Bounds on the strength of the ¹A₁ → ¹B₁ line of FBeCl

FBeCl is linear, in the order F–Be–Cl along z. It has F–Be = 1.39 Å and Be–Cl = 1.81 Å. Ĥ is the Coulomb Hamiltonian of 16 electrons (14 more are frozen) in 11 orbitals: 6σ² 7σ² 8σ² 2π⁴ 9σ² 3π⁴ of Hartree–Fock (RHF) in cc-pVDZ, and the lowest 3 of the 4 virtual combinations closest to the ANO-RCC-MB space. Its rounded integrals define a finite-basis problem, not the continuum one. Energies are in mEh, with totals counted from E(RHF) = −573.744 Eh. The Fock levels are 6σ −1566 (86% on F), 7σ −1094 (83% on Cl), 8σ −692 (96% on F), 2π −641 (94% on F), 9σ −555 (89% on Cl), 3π −482 (94% on Cl), 4π 179 (89% on Be) and 10σ 193 (81% on Be). Percentages are uncertified weights of orbitals on atoms and, below, of vectors in excitations i → a of the RHF determinant (only the largest are listed). The active orbitals are then relaxed to minimize the mean energy of the two states below (CASSCF), and keep their names.

ψ₀ is the lowest of 2377 ¹A₁ states and ψ₁ the lowest of 2250 ¹B₁ states (in C₂v), ω above it. In the full point group, either may be one component of a degenerate level. Bound T = |⟨ψ₁|Σx|ψ₀⟩|, with the sum over electrons, in bohr, and this component's oscillator strength f = ⅔ωT² (ω in Eh), given sharp floors under the next level of each symmetry. The trial pairs φ₀, φ₁ start from the determinant with RHF's occupations and its best combination of single excitations (rank 0/1), and are improved by configuration interaction up to the given excitation ranks. Bounds are rounded outwards. Widths are taken from the printed bounds; other table entries, intermediate steps and diagnostics use unrounded values.

As an exception, the bounds on f come from the printed ones on T and ω. The sines s₀ and s₁ and the margin e are rounded up, and the percentage after “at least” down.

ψ₁ is 96% 3π → 10σ. The second levels, rounded down and proved by untimed Cholesky factorizations, are β = 348 for ¹A₁ (95% 9σ → 10σ) and 412 for ¹B₁ (95% 2π → 10σ). Filling the highest eigenvalues of x in these orbitals, 1.23, 0.85, 0.46, 0, 0, 0, 0 and 0, with 16 electrons gives ‖Σx‖ ≤ 5.1.

A trial state with mean energy E and spread σ is within an angle tan θ ≤ σ/(β − E) of its target; call the resulting sines s₀ and s₁. Let t = |⟨φ₁|Σx|φ₀⟩|, and let Δ_j = √(‖Σx φ_j‖² − t²) be the size of whatever else the operator makes of φ_j. Splitting each ψ along and across its φ, Cauchy–Schwarz puts T within e = s₁Δ₀ + s₀Δ₁ + s₀s₁‖Σx‖ of t cos θ₀ cos θ₁.

At rank 4/5, tan θ₀ ≤ 8.920/(348 + 47.073) and tan θ₁ ≤ 6.798/(412 − 257.788), so s₀ = 0.0226 and s₁ = 0.0441. There t = 0.5111, Δ₀ = 0.745 (56% 2π → 10σ and 18% 9σ → 4π) and Δ₁ = 1.51 (38% 7σ → 10σ and 31% 3π → 4π). So e = 0.0441×0.745 + 0.0226×1.51 + 0.0226×0.0441×5.1 ≈ 0.072, and T lies between 0.9988×0.5111 − e and 0.5111 + e, in [0.43, 0.59]. Temple's corrections σ²/(β − E) are 0.201 and 0.300, which put ω in [304.56, 305.07] about E₁ − E₀ = 304.862.
trial pair | dimensions | ms | t | Δ₀ | Δ₁ | s₀ | s₁ | T | ω | f
rank 0/1 | 1/6 | 0.4 | 0.5613 | 0.709 | 1.52 | 0.778 | 0.983 | [0, 6.4] | [−1928, 822] | ≤ 23
rank 2/3 | 97/428 | 15 | 0.5138 | 0.743 | 1.51 | 0.173 | 0.433 | [0, 1.5] | [270, 318] | [0, 0.48]
rank 3/4 | 449/1206 | 230 | 0.5113 | 0.745 | 1.51 | 0.151 | 0.331 | [0, 1.3] | [285, 314] | [0, 0.36]
rank 4/5 | 1281/1962 | 1200 | 0.5111 | 0.745 | 1.51 | 0.0226 | 0.0441 | [0.43, 0.59] | [304.56, 305.07] | [0.037, 0.071]
rank 5/6 | 2049/2250 | 3300 | 0.5111 | 0.745 | 1.51 | 0.00509 | <10⁻⁷ | [0.503, 0.519] | [304.865, 304.876] | [0.0514, 0.0548]

At rank 4/5, 47% of e comes from the lower state's angle alone; the upper state is 154 below its β, and the lower one 395. At rank 5/6, where one trial state is all but exact, T's interval, of first order in the errors, is 3.1% of its middle wide, while ω's, of second order, is 0.0036%. This space has no diffuse or outer correlating orbitals, so the real line can lie far from the model's. The starting pair gives f = 0.0663, at least 20% too high.

Varying Be–Cl, with new orbitals, rank 5/6 gives:
Be–Cl | upper state | s₀ | s₁ | T | ω
1.60 Å | 96% 3π → 10σ | 0.00315 | <10⁻⁷ | [0.5849, 0.5946] | [343.395, 343.400]
1.81 Å | 96% 3π → 10σ | 0.00509 | <10⁻⁷ | [0.503, 0.519] | [304.865, 304.876]
2.10 Å | 95% 3π → 10σ | 0.0122 | <10⁻⁷ | [0.317, 0.351] | [239.501, 239.553]
2.40 Å | 92% 3π → 10σ | 0.0248 | <10⁻⁷ | [0.163, 0.227] | [169.11, 169.30]
2.90 Å | 87% 3π → 10σ and 11% 9σ 3π → 10σ² | 0.0606 | <10⁻⁷ | [0.01, 0.16] | [79.15, 79.95]

So T falls at each step from 1.60 Å to 2.90 Å. The energy ω falls at each step from 1.60 Å to 2.90 Å.